Free energy of a spin-1/2 Heisenberg cluster of seven sites

Quantum spins a, b, c, d, e, f, g of size 1/2 have H = ΣJ S·S′ = a·d + a·e + b·d + b·e + b·f + b·g + c·g + d·e. With ħ and Boltzmann's constant 1, bound F = −T ln Z at T = 1.

Bounds are rounded outwards (lower ones down, upper ones up), and the gaps between them come from the printed numbers.

There are 2⁷ = 128 states. With X = S(S + 1) = 3/4, the means mₙ of Hⁿ over them are m₁ = 0, m₂ = ΣJ²XX′/3 = (8×(3/4)²)/3 = 3/2 and, with two triangles, ade and bde, m₃ = (2/3)ΣΠ(JX) − ΣJ³XX′/6 = (2/3)(2×27/64) − (9/2)/6 = −3/16. Exact integer traces give the next ones as 159/32, −165/64, 2763/128, −735/32.

Adding angular momenta, (a·d + a·e + d·e) ≥ −3/4, b·(d + e + f + g) ≥ −3/2 and c·g ≥ −3/4, so H ≥ −3. Parallel spins give the ceiling 2.

Z/128 is the mean over the spectrum of φ(x) = exp(−x), whose derivatives alternate in sign. A Gauss, Radau or Lobatto rule replaces the spectrum by a few weighted nodes with the same first K moments. It fixes none, one or both of those two ends as nodes, and the others are the roots of an orthogonal polynomial. By Hermite's remainder it overestimates Z if it has a node at −3, and otherwise underestimates it.
K = 2: Radau gives (1/7) φ(−3) + (6/7) φ(1/2) ≈ 2.869 + 0.520, so F ≥ −6.073.
   Radau gives (8/11) φ(−3/4) + (3/11) φ(2) ≈ 1.540 + 0.037, so F ≤ −5.307.
K = 3: Lobatto gives (22/325) φ(−3) + 0.72503 φ(−7/24) + (57/275) φ(2) ≈ 1.3596 + 0.9706 + 0.0281, so F ≥ −5.710.
   Gauss, from the roots of 8x² + x − 12, gives 0.4745 φ((−1 − √385)/16) + 0.5255 φ((−1 + √385)/16) ≈ 1.722 + 0.164, so F ≤ −5.486.
K = 4: Radau, from the roots of 304x² − 192x − 341, gives (115/2971) φ(−3) + 0.56545 φ((24 − √7055)/76) + 0.39584 φ((24 + √7055)/76) ≈ 0.777 + 1.245 + 0.096, so F ≥ −5.603.
   Radau, from the roots of 352x² + 504x − 183, gives 0.2769 φ(−1.732) + 0.5686 φ(0.3002) + (345/2233) φ(2) ≈ 1.565 + 0.421 + 0.021, so F ≤ −5.548.
K = 5: Lobatto, from the roots of 982x² + 585x − 750, gives 0.02377 φ(−3) + 0.39004 φ(−1.2212) + 0.4545 φ(0.6254) + 0.1317 φ(2) ≈ 0.477 + 1.323 + 0.243 + 0.018, so F ≥ −5.576.
   Gauss, from the roots of 1840x³ + 1144x² − 5952x − 1371, gives 0.17086 φ(−2.033) + 0.54238 φ(−0.2242) + 0.28676 φ(1.635) ≈ 1.305 + 0.679 + 0.056, so F ≤ −5.564.
K = 6: Radau, from the roots of x³ − 0.2385x² − 2.691x + 0.2198, gives 0.015606 φ(−3) + 0.2602 φ(−1.568) + 0.4833 φ(0.08129) + 0.2409 φ(1.725) ≈ 0.313 + 1.248 + 0.446 + 0.043, so F ≥ −5.570.
   Radau, from the roots of 12042x³ + 22693x² − 17181x − 16878, gives 0.11207 φ(−2.2420) + 0.455276 φ(−0.63185) + 0.322965 φ(0.98939) + 0.109692 φ(2) ≈ 1.055 + 0.856 + 0.120 + 0.015, so F ≤ −5.567.

Twenty traces took <0.01 s. Gaps are relative to −T ln 128 − F, which is 0.717 at the last row's midpoint.
K | F ≥ | F ≤ | gap
6 | −5.5699 | −5.5679 | 0.28%
7 | −5.56897 | −5.56868 | 0.040%
8 | −5.568845 | −5.568804 | 0.0057%
9 | −5.5688250 | −5.5688200 | 0.00070%
10 | −5.56882269 | −5.56882212 | 7.9×10⁻⁵%
For the lower bound at K = 6, the bond-by-bond floor −6 gives −5.5761, and the floor −2.80 from a certified diagonalization gives −5.5696.

The susceptibility has χT = tr M²e^(−H/T)/Z, with M = ΣSᶻ. The same rules bound that trace, on the spectrum weighted by M², and it is divided by the opposite bound on Z. The mean of M² over all states is ΣX/3 = 7/4, that of M²H is (2/9)ΣJXX′ = 1, and higher powers of H give 3, 107/32, 1231/128, 2951/256. With K = 12:
T | F ≥ | F ≤ | χT ≥ | χT ≤
4 | −19.597 | −19.596 | 1.513 | 1.514
2 | −10.078 | −10.077 | 1.309 | 1.310
1 | −5.569 | −5.568 | 0.996 | 0.997
1/2 | −3.671 | −3.670 | 0.633 | 0.634
1/4 | −3.047 | −3.045 | 0.340 | 0.347